Be³⁺ in a spherical cavity with a metal wall: local-energy bounds

In atomic units, H = −½∇² − 4/r + 8/3 − 0.75/(2.25 − r²) acts in the 3D continuum region r < 1.5, with ψ = 0 at r = 1.5. The last two terms are the potentials of the charge that the nucleus and the electron induce on the grounded wall. Bound E, the lowest level with ℓ = 0, from both sides. Levels are counted within that sector.

Bounds are rounded outwards (lower ones down, upper ones up). Gaps come from the printed numbers.

Put r = 1.5x and write the radial function as f(x). On 0 < x < 1,
  Hf = [−(2x − 2x³)f″ − (4 − 4x²)f′ − (24 − 21x − 24x² + 24x³)f]/(9x − 9x³).
The boundary condition is f(1) = 0. If f > 0 inside, E lies between the extremes of the local energy e = Hf/f (Barta). For e to stay finite, f needs f′(0) = −6f(0) (the cusp) and f″(1) = −(5/4)f′(1).

For f = a₀ + a₁x + a₂x² + a₃x³ that means 6a₀ + a₁ = 0, a₀ + a₁ + a₂ + a₃ = 0 and 5a₁ + 18a₂ + 39a₃ = 0, so f = 7 − 42x + 55x² − 20x³ = (1 − x)(7 − 35x + 20x²). It has a zero between 0 and 1/2, since f(1/2) = −11/4, and gives no bound.

Degree 8 allows:
  f = (1 − x)(292 − 1460x + 3662x² − 5732x³ + 5863x⁴ − 3812x⁵ + 1430x⁶ − 235x⁷) = 292 − 1752x + 5122x² − 9394x³ + 11595x⁴ − 9675x⁵ + 5242x⁶ − 1665x⁷ + 235x⁸,
  f′ = −1752 + 10244x − 28182x² + 46380x³ − 48375x⁴ + 31452x⁵ − 11655x⁶ + 1880x⁷,
  f″ = 10244 − 56364x + 139140x² − 193500x³ + 157260x⁴ − 69930x⁵ + 13160x⁶,
  (9x − 9x³)·Hf = −13284x + 65736x² − 118374x³ + 44466x⁴ + 150783x⁵ − 219267x⁶ + 46050x⁷ + 130923x⁸ − 126993x⁹ + 45600x¹⁰ − 5640x¹¹,
  e = (−4428 + 13056x − 8918x² − 16070x³ + 27039x⁴ − 2941x⁵ − 17571x⁶ + 11440x⁷ − 1880x⁸)/(876 − 3504x + 6606x² − 6210x³ + 393x⁴ + 6153x⁵ − 7146x⁶ + 3585x⁷ − 705x⁸).
Expand both polynomials in x^j(1 − x)^(8 − j):
j | numerator | denominator | ratio
0 | −4428 | 876 | −5.05
1 | −22368 | 3504 | −6.38
2 | −41510 | 6606 | −6.28
3 | −43370 | 8898 | −4.87
4 | −40081 | 7113 | −5.63
5 | −24853 | 4161 | −5.97
6 | −8438 | 1605 | −5.26
7 | −2259 | 390 | −5.79
8 | −273 | 48 | −5.69
The denominators are positive, so f has no other zero and e is a weighted mean of the ratios. Rows 1 and 3, rounded outwards, prove −6.39 ≤ E ≤ −4.87. Subdivision sharpens that to −5.83 ≤ E ≤ −5.05, with e least near x = 0.28.

The next level in the sector is Δ ≈ 7.95 higher. Polynomials fitted to flatten e about a numerical solution's energy, checked exactly, give:
degree | lower | upper | gap/Δ | seconds
5 | −10 | 2 | 1.5 | 0.008
7 | −6.02 | −5.14 | 0.11 | 0.01
9 | −5.707 | −5.673 | 0.0043 | 0.01
11 | −5.69072 | −5.68991 | 1.0e-4 | 0.02
14 | −5.6903112 | −5.6903101 | 1.4e-7 | 0.03

At E ≈ −5.6903 the eigenfunction's series begins 1 − 6x + 18.0x² − 36.1x³ + 54.1x⁴ − 64.8x⁵, and f/292 begins 1 − 6x + 17.5x² − 32.2x³ + 39.7x⁴ − 33.1x⁵. The printed f of degree 8 has ⟨r⟩ ≈ 0.3715, against 0.3729 for the eigenfunction (both uncertified). Its bounds are 0.098 Δ apart, while its mean energy is only 7.7e-5 Δ above E (from unrounded values).

The sector's lowest level of H + g/r is concave in g, with slope ⟨1/r⟩. Local-energy bounds put it above −5.2949 at g = 0.1, above −6.0955 at g = −0.1 and below −5.6903 at g = 0. The two chords give 3.954 ≤ ⟨1/r⟩ ≤ 4.052.